Pairing of 18 active nucleons in orbits of a spherical Nilsson potential: quasi-spin bounds

Above a frozen core, the model keeps six levels (0h11/2, 1d3/2, 2s1/2, 0h9/2, 0i13/2, 1f7/2) at ε = 0, 1, 1.3, 5.3, 6.1, 6.2 MeV, with room for Ω = 6, 2, 1, 5, 7, 4 time-reversed pairs. All 18 nucleons are paired (seniority 0). With p_j pairs in level j, and S₊ = Σ S_j₊ creating a pair in any state,
H = 2 p₂ + 2.6 p₃ + 10.6 p₄ + 12.2 p₅ + 12.4 p₆ − G S₊S₋, G = 1.5 MeV.
Bound the lowest energy E in this sector.

Bounds are rounded outwards (lower ones down, upper ones up), and the terms that go into them to the safe side. Gaps come from the printed numbers, unless stated otherwise.

The levels are quasi-spins 3, 1, 1/2, 5/2, 7/2, 2, with S_j₊S_j₋ = p_j(Ω_j − p_j + 1). The Fermi sea p = (6, 2, 1, 0, 0, 0) gives E ≤ 6.6 − 1.5·(6·1 + 2·1 + 1·1) = −6.9. The total quasi-spin is ≤ 25/2, so its Casimir gives S₊S₋ ≤ 9·17 = 153 and E ≥ 6.6 − 1.5·153 = −222.9. The state φ that attains 153 fills each level to 9/25, and has energy (9/25)·194.6 − 229.5 ≤ −159.4.

Cauchy–Schwarz. With weights w = 0.24, 0.1, 0.07, 0.19, 0.26, 0.14 of sum 1, S₊S₋ ≤ Σ S_j₊S_j₋/w_j, so H ≥ Σ f_j(p_j) with convex f_j:
f₁ = −(1.5/0.24) p(7 − p), increments −37.5, −25.0, −12.5, 0, 12.5, 25.0
f₂ = 2 p − (1.5/0.1) p(3 − p), increments −28.0, 2.0
f₃ = 2.6 p − (1.5/0.07) p(2 − p), increments −18.8
f₄ = 10.6 p − (1.5/0.19) p(6 − p), increments −28.9, −13.1, 2.7, 18.5, 34.3
f₅ = 12.2 p − (1.5/0.26) p(8 − p), increments −28.2, −16.6, −5.1, 6.4, 18.0, 29.5, 41.0
f₆ = 12.4 p − (1.5/0.14) p(5 − p), increments −30.5, −9.0, 12.4, 33.8
The 9 smallest increments end at −13.1 (next: −12.5) and give p = (2, 1, 1, 2, 2, 1), so E ≥ −62.5 − 28 − 18.83 − 41.96 − 44.84 − 30.46 ≥ −226.6.

Schur complement. The state φ draws 9 of 25 places without replacement, so its energy variance is (9·16/24)·[2233.48/25 − (194.6/25)²] ≤ 172.5. Orthogonal to φ the quasi-spin is ≤ 23/2, so S₊S₋ ≤ 8·16 and H ≥ 6.6 − 1.5·128 = −185.4. With φ's energy rounded down, the lower root of (−159.45 − E)(−185.4 − E) = 172.5 gives E ≥ −190.9.

Barta. No off-diagonal element of H is positive, so E is at least the least local energy Hψ/ψ of any ψ > 0. With the amplitude Π x_j^p_j on each placement of the 9 pairs, Hψ/ψ = Σ 2ε_j p_j − G[9 + (Σ p_j/x_j)(Σ (Ω_j − p_j) x_j)]. For x = 1, 0.968, 0.959, 0.751, 0.723, 0.72, the five lowest of the 700 fillings p and the highest are
(6, 2, 1, 0, 0, 0): 6.6 − 1.5·(9 + 9.1089·11.696) ≥ −166.71
(6, 2, 0, 1, 0, 0): 14.6 − 1.5·(9 + 9.3977·11.904) ≥ −166.71
(0, 0, 0, 5, 4, 0): 101.8 − 1.5·(9 + 12.1903·13.944) ≥ −166.68
(6, 0, 0, 3, 0, 0): 31.8 − 1.5·(9 + 9.9947·12.338) ≥ −166.68
(0, 0, 0, 4, 5, 0): 103.4 − 1.5·(9 + 12.2419·13.972) ≥ −166.67
(1, 2, 1, 0, 1, 4): 68.4 − 1.5·(9 + 11.0476·13.093) ≥ −162.07
So E ≥ −166.71.

Two-level pieces. Write H as a sum of five pieces, each with one step of the spectrum and a share of G, so that E is at least the sum of their minima. With q pairs above level k, a piece is tridiagonal in q, for two quasi-spins that Perron–Frobenius makes maximal.
k | piece | quasi-spins | q | lowest ≥
1 | 2 q − 0.225 S₊S₋ | 3, 19/2 | 3 to 9 | −21.561
2 | 0.6 q − 0.075 S₊S₋ | 4, 17/2 | 1 to 9 | −8.062
3 | 8 q − 0.99 S₊S₋ | 9/2, 8 | 0 to 9 | −109.053
4 | 1.6 q − 0.195 S₊S₋ | 7, 11/2 | 0 to 9 | −24.264
5 | 0.2 q − 0.015 S₊S₋ | 21/2, 2 | 0 to 4 | −2.082
Piece 1 has diagonal (−6.825, −8.65, −9.575, −9.6, −8.725, −6.95, −4.275) and off-diagonal −0.225·(√384, √750, √1008, √1092, √960, √594). Shifted by 21.561, its pivots are 14.7, 11.6, 8.71, 6.10, 3.78, 1.74, 0.043 > 0.
Piece 5 has diagonal (−1.755, −1.54, −1.265, −0.93, −0.535) and off-diagonal −0.015·(√468, √672, √630, √384). Shifted by 2.082, its pivots are 0.327, 0.220, 0.130, 0.0588, 0.079 > 0.
Summing all five, E ≥ −165.03.

The projected BCS state (S₁₊ + 0.95 S₂₊ + 0.93 S₃₊ + 0.75 S₄₊ + 0.72 S₅₊ + 0.71 S₆₊)⁹|0⟩/9! has a squared norm of about 58960, the t⁹ coefficient of (1 + t)⁶ (1 + 0.9025 t)² (1 + 0.8649 t) (1 + 0.5625 t)⁵ (1 + 0.5184 t)⁷ (1 + 0.5041 t)⁴. It has ⟨p⟩ ≈ 2.78, 0.874, 0.426, 1.61, 2.12, 1.19 and, from unrounded values, Σ 2ε_j⟨p_j⟩ ≤ 60.5346 and ⟨S₊S₋⟩ ≥ 149.78527, so E ≤ 60.5346 − 1.5·149.78527 ≤ −164.143. Barta's least and greatest local energies Hψ/ψ for a converged ψ > 0 (700 components, 50 ms) give −164.147 ≤ E ≤ −164.146, with ⟨p⟩ ≈ 2.78, 0.870, 0.426, 1.60, 2.12, 1.20. That upper bound is a gain of 157.246 MeV on the sea, of which this projected state misses 0.0019%.

The column G = 1.5 gives the gap from each lower bound above to −164.146, as a share of that gain. The other two use their own gains, and retuned, unrounded bounds.
method | G = 0.375 | G = 1.5 | G = 6 | time
Casimir | 435% | 37% | 7.8% | <1 ms
Cauchy–Schwarz | 143% | 40% | 30% | 90 ms
Schur | 372% | 17% | 0.099% | <1 ms
Barta | 75% | 1.6% | 0.073% | 60 ms
two-level pieces | 29% | 0.56% | 0.027% | 0.1 s